Two-sided Dirac bounds for a quark with scalar confinement

In the continuum in three dimensions (ħ = c = 1, unit mass), the radial Dirac equations are G′ + κG/r = (1 + S + E − V)F and F′ − κF/r = (1 + S − E + V)G, with V = −0.7/r and S = 0.4 ln(1 + r). The less singular solution is taken at r = 0. Bound the lowest level above −1 for κ = −1, κ = −2 and κ = 1. Errors are relative to E.

Bounds are rounded outwards (lower ones down, upper ones up). Errors come from the printed numbers.

Eliminating F shows that Q = ∫[(G′ + κG/r)²/(1 + S + E − V) + (1 + S − E + V)G²] dr vanishes on an eigenfunction. Its denominator is positive for E > −1, as V ≤ S. Completing the square with any guess y(r) for −F/G gives Q ≥ ∫(1 + y²)(L − E)G² dr, where L = V + ((1 + S)(1 − y²) + y′ − 2κy/r)/(1 + y²). So E ≥ inf L. Since Q falls as E rises, any G with Q < 0 at a trial energy puts a level below it (Talman's minimax). Averages are taken in G². From a simple start, and with coefficients from convex optimization, each step adds the term that does best and can be rounded and proved in interval arithmetic, with near ties going to the shorter formula. A few of the others, picked by rank, are compared with it, using unrounded and uncertified optima. The tables give L at a few radii, the lower bound's error, and the time to round and prove it. Errors are measured from the middle of a validated node count's interval.

Take κ = −1.
1. With y = 0.47, L = V + (0.7791(1 + S) + 0.94/r)/1.2209 ≥ 0.873, tightest at r ≈ 0.68.
2. Adding r/(2 + r) removes 97% of the error. That gain would be 98% as large with e^(−0.5r) and 35% with r/(1 + r²). With y = 0.4084 + 0.2r/(2 + r), y′ + 2y/r = 0.8168/r + 0.4(3 + r)/(2 + r)² and L ≥ 0.9183, tightest at r ≈ 1.0.
3. Adding e^(−r) removes 98% of the error. That gain would be 90% as large with r e^(−0.5r) and 30% with r/(0.1 + r). With y = 0.372 + 0.270376r/(2 + r) + 0.03637e^(−r), y′ + 2y/r = 0.744/r + 0.540752(3 + r)/(2 + r)² + 0.03637(2/r − 1)e^(−r) and L ≥ 0.919888, tightest at r ≈ 0.66 and 2.0.
A node count gives 0.9199193 < E < 0.9199194.
step | L(0.1) | L(0.45) | L(0.95) | L(1.7) | L(3) | error | time
1 | 1.362 | 0.888 | 0.882 | 0.933 | 1.015 | 5.1% | 20 ms
2 | 0.9223 | 0.9200 | 0.9184 | 0.9202 | 0.9305 | 0.18% | 0.1 s
3 | 0.919942 | 0.919904 | 0.919905 | 0.919905 | 0.920234 | 0.0034% | 0.3 s
G = r e^(−1.4r) has ⟨V + S⟩ ≈ −0.70495 and ⟨1.4²/(1.932 + S − V)⟩ ≈ 0.63691, whose sum is below −0.068, so E ≤ 0.932 (1.3%). G = r^0.79 e^(−1.2r) has ⟨V + S⟩ ≈ −0.789988 and ⟨(0.21/r + 1.2)²/(1.9215 + S − V)⟩ ≈ 0.711402, whose sum is below −0.0785, so E ≤ 0.9215 (0.17%). The Schrödinger equation gives about 1.1381, rest mass included, which these bounds exclude even without the node count.

Take κ = −2.
1. With y = 0.3, L = V + (0.91(1 + S) + 1.2/r)/1.09 ≥ 1.401, tightest at r ≈ 1.9.
2. Adding r/(5 + r) removes 93% of the error. That gain would be 99% as large with e^(−0.5r). With y = 0.21 + 0.326r/(5 + r), y′ + 4y/r = 0.84/r + 0.326(25 + 4r)/(5 + r)² and L ≥ 1.4327, tightest at r ≈ 1.8 and 7.0.
3. Adding r/(4 + r²) removes 93% of the error. That gain would be 99% as large with e^(−r). With y = 0.1897 + 0.348r/(5 + r) + 0.0483r/(4 + r²), y′ + 4y/r = 0.7588/r + 0.348(25 + 4r)/(5 + r)² + 0.0483(20 + 3r²)/(4 + r²)² and L ≥ 1.4348, tightest at r ≈ 0.92 and 2.3.
A node count gives 1.434959 < E < 1.434960.
step | L(0.7) | L(1.4) | L(2.3) | L(3.4) | L(5) | error | time
1 | 1.585 | 1.414 | 1.408 | 1.448 | 1.513 | 2.4% | 20 ms
2 | 1.4615 | 1.4338 | 1.4332 | 1.4342 | 1.4336 | 0.16% | 90 ms
3 | 1.43541 | 1.43498 | 1.43482 | 1.43498 | 1.43494 | 0.011% | 0.2 s
G = r² e^(−r) has ⟨V + S⟩ ≈ 0.131510 and ⟨1²/(2.4377 + S − V)⟩ ≈ 0.306170, whose sum is below 0.4377, so E ≤ 1.4377 (0.19%). G = r^2.3 e^(−1.16r) has ⟨V + S⟩ ≈ 0.1208789 and ⟨(0.3/r − 1.16)²/(2.4358 + S − V)⟩ ≈ 0.3149111, whose sum is below 0.4358, so E ≤ 1.4358 (0.059%).

Take κ = 1.
1. With y = −0.5, L = V + (0.75(1 + S) + 1/r)/1.25 ≥ 0.86, tightest at r ≈ 0.89.
2. Adding r/(0.5 + r) removes 99.6% of the error. That gain would be 92% as large with e^(−r). With y = −2.38 + 2.843r/(0.5 + r), y′ − 2y/r = 4.76/r − 5.686(1 + 4r)/(1 + 2r)² and L ≥ 1.3869, tightest at r ≈ 0.67 and 2.2.
3. Adding e^(−r) removes 48% of the error. That gain would be 92% as large with r e^(−0.5r). With y = −2.5 + 2.981r/(0.5 + r) + 0.0733e^(−r), y′ − 2y/r = 5/r − 5.962(1 + 4r)/(1 + 2r)² − 0.0733(2 + r)e^(−r)/r and L ≥ 1.388, tightest at r ≈ 0.36 and 2.1.
A node count gives 1.38917 < E < 1.38918.
step | L(0.3) | L(0.94) | L(1.8) | L(3) | L(5) | error | time
1 | 1.00 | 0.87 | 0.90 | 0.97 | 1.05 | 38% | 20 ms
2 | 1.3999 | 1.3877 | 1.3873 | 1.3891 | 1.4054 | 0.16% | 0.1 s
3 | 1.3884 | 1.3899 | 1.3882 | 1.3890 | 1.3971 | 0.085% | 0.2 s
G = r² e^(−1.2r) has ⟨V + S⟩ ≈ 0.012957 and ⟨(3/r − 1.2)²/(2.3982 + S − V)⟩ ≈ 0.385211, whose sum is below 0.3982, so E ≤ 1.3982 (0.65%). G = r^1.54 e^(−0.972r) has ⟨V + S⟩ ≈ −0.010676 and ⟨(2.54/r − 0.972)²/(2.3938 + S − V)⟩ ≈ 0.404432, whose sum is below 0.3938, so E ≤ 1.3938 (0.33%).

Without the node counts, the best bounds above put E(−2) − E(−1) between 0.5133 and 0.5160, and E(1) − E(−2) between −0.0478 and −0.0410, which fixes the sign of this spin–orbit splitting.